Is there a gap in a chain of 4 species with biased exchange?

Each site of an infinite chain has the states |0⟩, |1⟩, |2⟩, |3⟩, and H = Σhᵢ, where hᵢ acts on 2 consecutive sites as P₁ + P₂ + P₃ + P₄ + P₅ + P₆ + (1/2)P₇, with orthogonal projectors on
P₁: |01⟩ − 4|10⟩
P₂: 2|02⟩ − 3|20⟩
P₃: |03⟩ − 4|30⟩
P₄: |12⟩ − 4|21⟩
P₅: 2|13⟩ − 3|31⟩
P₆: 2|23⟩ − 3|32⟩
P₇: the span of |11⟩, |22⟩
Bound Δ, the infimum of the positive spectrum over all finite defects and domain walls between zero-energy states.

All bounds are rounded outwards (lower ones down, upper ones up). The percentage width comes from the printed bounds, as does the factor after “at least”, which is rounded down.

The moves conserve the counts N(1), N(2) and N(3). Up to period 3, the repeating patterns on which no term acts are 0 and 3.

Upper bounds. H maps a finite defect in such patterns only to other shapes and positions of it, and any positive level among these is at least Δ (z is the Bloch phase per step, tried at ±1). A search of hundreds of defects for low levels gave these examples:
- …000 1 000… only hops, in steps of 1. On it 17H = 17 − 4z − 4z⁻¹. At z = 1 this is 9/17.
- …000 2 000… only hops, in steps of 1. On it 13H = 13 − 6z − 6z⁻¹. At z = 1 this is 1/13.

On 3 sites, h₁+h₂ splits the strings on which it acts into connected classes. Those with the lowest nonzero levels are:
002 020 200 (and 2 more with this spectrum): [[4,−6,0], [−6,13,−6], [0,−6,9]]/13, eigenvalues 0, 7/13, 19/13
011 101 110 (and 2 more with this spectrum): [[19,−8,0], [−8,34,−8], [0,−8,49]]/34, characteristic polynomial (x − 1)(1156x² − 2312x + 803), eigenvalues (34 − √353)/34, 1, (34 + √353)/34
012 021 102 120 201 210: [[26,−52,−52,0,0,0], [−52,276,0,0,−102,0], [−52,0,276,−102,0,0], [0,0,−102,166,0,−52], [0,−102,0,0,166,−52], [0,0,0,−52,−52,416]]/221, characteristic polynomial x(x − 2)(3757x² − 7514x + 2724)², eigenvalues 0, 0.476 (×2), 1.52 (×2), 2
022 202 220 (and 2 more with this spectrum): [[21,−12,0], [−12,26,−12], [0,−12,31]]/26, characteristic polynomial (x − 1)(676x² − 1352x + 363), eigenvalues (26 − √313)/26, 1, (26 + √313)/26
123 132 213 231 312 321: [[81,−102,−52,0,0,0], [−102,221,0,0,−102,0], [−52,0,276,−102,0,0], [0,0,−102,221,0,−102], [0,−102,0,0,166,−52], [0,0,0,−102,−52,361]]/221, eigenvalues 0, 7/13 (×2), 19/13 (×2), 2

A short certificate, checked exactly, is M = {h₁,h₂} + ΣᵢΣ_P aᵢ(P) g(P) Pᵢ ≥ 0, where h = Σg(P) P:
projector | g | a₁, a₂ | g − Σa
P₁ | 1 | 0.8, 0.14 | 0.06
P₂ | 1 | 0.55, 0.39 | 0.06
P₃, P₄, P₅, P₆ | 1 | 0.4, 0.54 | 0.06
P₇ | 1/2 | 0.22, 0.22 | 0.06
The anticommutators have total weight 1 at distance 1, as in H², and farther terms commute and have products ≥ 0. So the translates of M add up to at most H² − 0.06H, and Δ ≥ 0.06.

Lower bounds. Let εₘ be the least nonzero level of m consecutive terms with open ends. Terms more than 1 apart commute, so their products are ≥ 0, and ‖h‖ ≤ 1. Squaring the block and adding its translates, as Knabe did, then gives Δ ≥ (mεₘ − 1)/(m − 1), which no length below makes positive. Gosset and Mozgunov's weights j(m + 1 − j) on the terms give (35/32)(ε₅ − 1/7) at m = 5. More flexibly, a semidefinite program makes Σᵢⱼhᵢhⱼ/(m − |i − j|) − γΣhᵢ/m + Y⊗1 − 1⊗Y ≥ 0 on the block, where Y acts on the excited states of m − 1 terms, within each class of strings that they connect. Over all translates Y cancels and only distant products are missing, so H² ≥ γH and Δ ≥ γ.
m | largest matrix | εₘ ≥ | in the class of | Gosset–Mozgunov | unknowns in Y | γ | seconds
2 | 6 | 0.3195 | 022 | none | 8 | 0.0670 | 0.04
3 | 24 | 0.2315 | 0223 | none | 116 | 0.0740 | 0.1
4 | 60 | 0.1857 | 00223 | none | 1358 | 0.0758 | 1
5 | 180 | 0.1570 | 002233 | 0.0154 | – | not run | 0.2

What mattered at m = 4. Each version of that inequality is limited by a worst block state (uncertified), whose products at distance 0, 1, … add up to about the best γ, in units of its energy. With Y = 0 it has 11, 33, 39, 17% of its energy on successive terms, whereas Y forces equal shares.
version | % of its energy in the leading parts of h | products by distance | γ
Y = 0 | P₂: 80, P₄: 20, the rest: <1 | 1.000, −1.040, 0.001, ≈0 | none
no products beyond distance 1 | P₂: 37, P₆: 37, P₇: 26, the rest: <1 | 0.8688, −0.7962 | 0.0725
full | P₂: 42.5, P₆: 42.5, P₇: 15.0, the rest: <0.1 | 0.9253, −0.8504, 0.0008, 0.0003 | 0.0758

So 0.0758 ≤ Δ ≤ 1/13, a width of 1.5% of the upper bound. The level ε₅ exceeds Δ by a factor of at least 2.0.